Casimir bounds for a Heisenberg magnet on an infinite decorated chain of four sites per cell

Site i has spin sᵢ and spin vector Sᵢ (ħ = 1). H is the sum of h over all shifts of the site numbers by multiples of 4. Enclose the ground-state energy per cell, e₀, for
  (a) h = 2S₁·S₄ + 2S₁·S₅ + 3S₁·S₆ + S₂·S₃ + 3S₂·S₄ + 2S₂·S₇ + 3S₃·S₄ + S₃·S₆, with spin 2 on sites 1 and 3; 1 on sites 2 and 4
  (b) h = S₁·S₄ + S₁·S₅ + S₁·S₆ + S₂·S₃ + S₂·S₄ + S₂·S₇ + S₃·S₄ + S₃·S₆, with spin 1/2 on sites 1, 2 and 3; 5/2 on site 4

(a) Giving each term its own lowest eigenvalue, e₀ ≥ −54. Larger blocks can do better, and the addition of angular momenta solves some of them. Translates of a term count as the same term.

If the spins of two groups of sites add up to p ≥ q, the scalar product of their spin vectors is at least −q(p + 1). Allowing stars (a site with some of its neighbours), write h as the sum of the left sides in
  2S₃·S₄ ≥ −2·1·3 = −6
  S₅·(S₁ + S₈ + S₉ + S₁₀) ≥ −2·7 = −14
  S₆·(S₁ + S₈ + S₁₁) ≥ −1·6 = −6
  S₆·(S₁ + S₃ + S₇ + S₈ + S₁₁) ≥ −1·10 = −10
  S₄·(S₁ + S₂ + S₃) ≥ −6
The shared terms add up: 2 + 1 = 3 for S₃·S₄; 1·2 = 2 for S₁·S₅; 1 + 1 = 2 for S₁·S₄, S₂·S₇; 1 + 1 + 1 = 3 for S₁·S₆, S₂·S₄. So e₀ ≥ −42.

Over all pairs of a group with total spin S, Σ Sᵢ·Sⱼ = [S(S+1) − Σ sᵢ(sᵢ+1)]/2. Allowing fully connected groups, write h as the sum of the left sides in
  S₃·S₄ ≥ −1·3 = −3
  S₅·(S₁ + S₈ + S₉ + S₁₀) ≥ −14
  S₆·(S₁ + S₈ + S₁₁) ≥ −6
  S₆·(S₁ + S₃ + S₈ + S₁₁) ≥ −1·8 = −8
  S₄·(S₁ + S₃) ≥ −1·5 = −5
  S₂·S₃ + S₂·S₄ + S₃·S₄ ≥ (0 − 2·2 − 6)/2 = −5
Here 1 + 1 + 1 = 3 for S₃·S₄, S₁·S₆, S₂·S₄; 1·2 = 2 for S₁·S₅; 1 + 1 = 2 for S₁·S₄, S₂·S₇. So e₀ ≥ −41. Allowing bipartite blocks (two groups with every bond between them) gains nothing.

For an upper bound, take the state, repeated every eight sites, with
  S₁ + S₂ + S₃ (spin 5) and S₄ coupled to spin 4 down, with scalar product −6 and ⟨S₁ᶻ⟩ = ⟨S₃ᶻ⟩ = −48/25, ⟨S₂ᶻ⟩ = −24/25, ⟨S₄ᶻ⟩ = 4/5
  S₈ and S₅ + S₆ + S₇ (spin 5) coupled to spin 4 up, with scalar product −6 and ⟨S₅ᶻ⟩ = ⟨S₇ᶻ⟩ = 48/25, ⟨S₆ᶻ⟩ = 24/25, ⟨S₈ᶻ⟩ = −4/5
In a group of sites at its largest spin p, Sᵢ acts as sᵢ/p times the group's spin, and an inner bond gives sᵢsⱼ. The moments follow from a rule: if spins p and q are coupled to total spin S with Sᶻ = S, the first has the mean z component [S(S+1) + p(p+1) − q(q+1)]/(2S + 2). A bond between separate factors of the state gives ⟨Sᵢᶻ⟩⟨Sⱼᶻ⟩. Two cells give e₀ ≤ [2·(−12/5) + 2·(−48/25)·(48/25) + 3·(−48/25)·(24/25) + 2 + 3·(−6/5) + 2·(−24/25)·(48/25) + 3·(−12/5) + (−48/25)·(24/25) + 2·(−12/5) + 2·(48/25)·(−48/25) + 3·(48/25)·(−24/25) + 2 + 3·(−6/5) + 2·(24/25)·(−48/25) + 3·(−12/5) + (48/25)·(−24/25)]/2 = −32.032.

Hence −41 ≤ e₀ ≤ −32.032, a gap of 28% of the trial energy's depth below the spectrum's mean (at 0).

(b) Term by term, e₀ ≥ −9.

Allowing stars, write h as the sum of the left sides in
  (1/2)S₅·(S₁ + S₈ + S₉ + S₁₀) ≥ −(1/2)·(1/2)·5 = −5/4
  (1/2)S₆·(S₁ + S₃ + S₇ + S₈ + S₁₁) ≥ −(1/2)·(1/2)·(11/2) = −11/8
  (1/2)S₇·(S₂ + S₆ + S₈ + S₁₀) ≥ −5/4
  (1/2)S₄·(S₁ + S₂ + S₃) ≥ −(1/2)·(3/2)·(7/2) = −21/8
Here (1/2)·2 = 1 for S₁·S₅; 1/2 + 1/2 = 1 for S₁·S₄, S₁·S₆, S₃·S₆, S₂·S₃, S₂·S₄, S₂·S₇, S₃·S₄. So e₀ ≥ −13/2 = −6.5.

Allowing fully connected groups, write h as the sum of the left sides in
  (1/2)S₁·S₄ ≥ −(1/2)·(1/2)·(7/2) = −7/8
  (1/2)S₅·(S₁ + S₈ + S₉ + S₁₀) ≥ −5/4
  (1/2)S₆·(S₁ + S₃ + S₇ + S₈ + S₁₁) ≥ −11/8
  (1/2)S₇·(S₂ + S₈ + S₁₀) ≥ −(1/2)·(1/2)·(9/2) = −9/8
  (1/2)[S₂·S₃ + S₂·S₄ + S₃·S₄] ≥ (1/2)(15/4 − 2·(3/4) − 35/4)/2 = −13/8
Here 1/2 + 1/2 = 1 for S₁·S₄, S₁·S₆, S₃·S₆, S₂·S₃, S₂·S₄, S₂·S₇, S₃·S₄; (1/2)·2 = 1 for S₁·S₅. So e₀ ≥ −25/4 = −6.25. Allowing bipartite blocks gains nothing.

For an upper bound, take the state, repeated every eight sites, with
  S₄ and S₁ + S₂ + S₃ (spin 3/2) coupled to spin 1 down, with scalar product −21/4 and ⟨S₁ᶻ⟩ = ⟨S₂ᶻ⟩ = ⟨S₃ᶻ⟩ = 1/4, ⟨S₄ᶻ⟩ = −7/4
  S₈ and S₅ + S₆ + S₇ (spin 3/2) coupled to spin 1 up, with scalar product −21/4 and ⟨S₅ᶻ⟩ = ⟨S₆ᶻ⟩ = ⟨S₇ᶻ⟩ = −1/4, ⟨S₈ᶻ⟩ = 7/4
Two cells give e₀ ≤ [−7/4 + (1/4)·(−1/4) + (1/4)·(−1/4) + 1/4 − 7/4 + (1/4)·(−1/4) − 7/4 + (1/4)·(−1/4) − 7/4 + (−1/4)·(1/4) + (−1/4)·(1/4) + 1/4 − 7/4 + (−1/4)·(1/4) − 7/4 + (−1/4)·(1/4)]/2 = −21/4 = −5.25.

Hence −6.25 ≤ e₀ ≤ −5.25, a gap of 19% of the trial energy's depth below the spectrum's mean (at 0).